Ising asymmetric ladder, with J₁, J₂, J₃, J₄ and h

Each cell of an infinite asymmetric ladder has spins a and b, each ±1. A prime marks a spin of the previous cell. The energy is the sum over cells of w = J₁ab + J₂aa′ + J₃bb′ + J₄aba′b′ − h(a + b). Bound the least energy per cell, E₀, over all sequences, for (J₁, J₂, J₃, J₄, h) = (1, −1, 2, 3, 7), (−7, 4, 8, −3, 11) and (1, 2, 2, 1, 6).

Write a cell (a, b) as U = ++, X = +−, Y = −+ or D = −−. A sequence is a walk v → v′ on 4 states, the last cell, and w(x) is the cost of appending x. For any function u, u(v′) − u(v) telescopes, so E₀ ≥ min [w + u(v′) − u(v)] over all steps. Any cycle's mean cost is an upper bound, and the best u reaches the minimum mean cycle.

For (1, −1, 2, 3, 7), no step is cheaper than appending U to X, so E₀ ≥ 1 − 1 − 2 − 3 − 14 = −19. Let fₖ(v) = min [w + fₖ₋₁(v′)], with f₀ = 0, be the least cost of k steps from v.

v | w(U) | w(X) | w(Y) | w(D) | f₁ | f₂ | f₃ | f₄
U | −9 | −7 | −1 | 17 | −9 | −26 | −35 | −52
X | −19 | 3 | 1 | 15 | −19 | −28 | −45 | −54
Y | −13 | 1 | 3 | 9 | −13 | −22 | −39 | −48
D | −11 | −1 | −7 | 19 | −11 | −20 | −37 | −46

Cutting the walk into free pieces of k steps gives E₀ ≥ min fₖ/k = −19, −14, −15, −27/2. Karp's algorithm finds the cycle (UX), which gives E₀ ≤ −13, leaving gaps of 19%, 3.1%, 6.3%, 1.6%. Gaps are relative to the full range of the energy per cell, from the minimum to the maximum mean cycle, 32. Take u = min [fₖ + 13k] over k = 0 to 4. Then no excess Δ = w + u(v′) − u(v) + 13 is negative:

v | u | Δ(U) | Δ(X) | Δ(Y) | Δ(D)
U | 0 | 4 | 0 | 12 | 30
X | −6 | 0 | 16 | 20 | 34
Y | 0 | 0 | 8 | 16 | 22
D | 0 | 2 | 6 | 6 | 32

Δ vanishes along X → U → X, which repeats (UX), so E₀ = J₂ − J₃ − J₄ − h = −13. No other cycle ties. A cheapest fault, …(UX) UUX (UX)…, pays 4 on U → U. Now vary h ≥ 0 alone. As E₀ is concave, certificates at the crossings and limits (not shown) prove the whole table.

a ground state | E₀ | range
(UX) | −6 − h | 0 ≤ h ≤ 11
(U) | 5 − 2h | h ≥ 11

For (−7, 4, 8, −3, 11), no step is cheaper than appending U to D, so E₀ ≥ −7 − 4 − 8 − 3 − 22 = −44.

v | w(U) | w(X) | w(Y) | w(D) | f₁ | f₂ | f₃ | f₄
U | −20 | 6 | 14 | 0 | −20 | −44 | −64 | −88
X | −30 | 16 | −8 | 22 | −30 | −50 | −74 | −94
Y | −22 | −8 | 16 | 14 | −22 | −42 | −66 | −86
D | −44 | 14 | 6 | 24 | −44 | −64 | −88 | −108

So E₀ ≥ min fₖ/k = −44, −32, −88/3, −27. Karp's algorithm finds the cycle (UD), which gives E₀ ≤ −22, leaving gaps of 48%, 22%, 16%, 11%. Gaps are relative to the full range, 46. Take u = min [fₖ + 22k] over k = 0 to 4. Then no excess Δ = w + u(v′) − u(v) + 22 is negative:

v | u | Δ(U) | Δ(X) | Δ(Y) | Δ(D)
U | 0 | 2 | 20 | 36 | 0
X | −8 | 0 | 38 | 22 | 30
Y | 0 | 0 | 6 | 38 | 14
D | −22 | 0 | 50 | 50 | 46

Δ vanishes along D → U → D, which repeats (UD), so E₀ = J₁ − J₂ − J₃ + J₄ = −22. No other cycle ties. A cheapest fault, …(UD) UUD (UD)…, pays 2 on U → U. Now vary h ≥ 0 alone.

a ground state | E₀ | range
(UD) | −22 | 0 ≤ h ≤ 12
(U) | 2 − 2h | h ≥ 12

For (1, 2, 2, 1, 6), no step is cheaper than appending U to D, so E₀ ≥ 1 − 2 − 2 + 1 − 12 = −14.

v | w(U) | w(X) | w(Y) | w(D) | f₁ | f₂ | f₃ | f₄
U | −6 | −2 | −2 | 10 | −6 | −14 | −20 | −28
X | −12 | 4 | −4 | 12 | −12 | −18 | −26 | −32
Y | −12 | −4 | 4 | 12 | −12 | −18 | −26 | −32
D | −14 | −2 | −2 | 18 | −14 | −20 | −28 | −34

So E₀ ≥ min fₖ/k = −14, −10, −28/3, −17/2. Karp's algorithm finds the cycle (UX), which gives E₀ ≤ −7, leaving gaps of 28%, 12%, 9.3%, 6.0%. Gaps are relative to the full range, 25. Take u = min [fₖ + 7k] over k = 0 to 4. Then no excess Δ = w + u(v′) − u(v) + 7 is negative:

v | u | Δ(U) | Δ(X) | Δ(Y) | Δ(D)
U | 0 | 1 | 0 | 0 | 10
X | −5 | 0 | 11 | 3 | 17
Y | −5 | 0 | 3 | 11 | 17
D | −7 | 0 | 7 | 7 | 25

Δ vanishes along X → U → X, which repeats (UX), so E₀ = J₂ − J₃ − J₄ − h = −7. Other cycles, such as (UY), have no excess either. In all, 4 steps on 3 states lie on such cycles. The largest eigenvalue of their adjacency matrix is the root 1.4142 of x² − 2, whose logarithm, 0.347, is the residual entropy per cell. Now vary h ≥ 0 alone.

a ground state | E₀ | range
(XY) | −4 | 0 ≤ h ≤ 3
(UX) | −1 − h | 3 ≤ h ≤ 7
(U) | 6 − 2h | h ≥ 7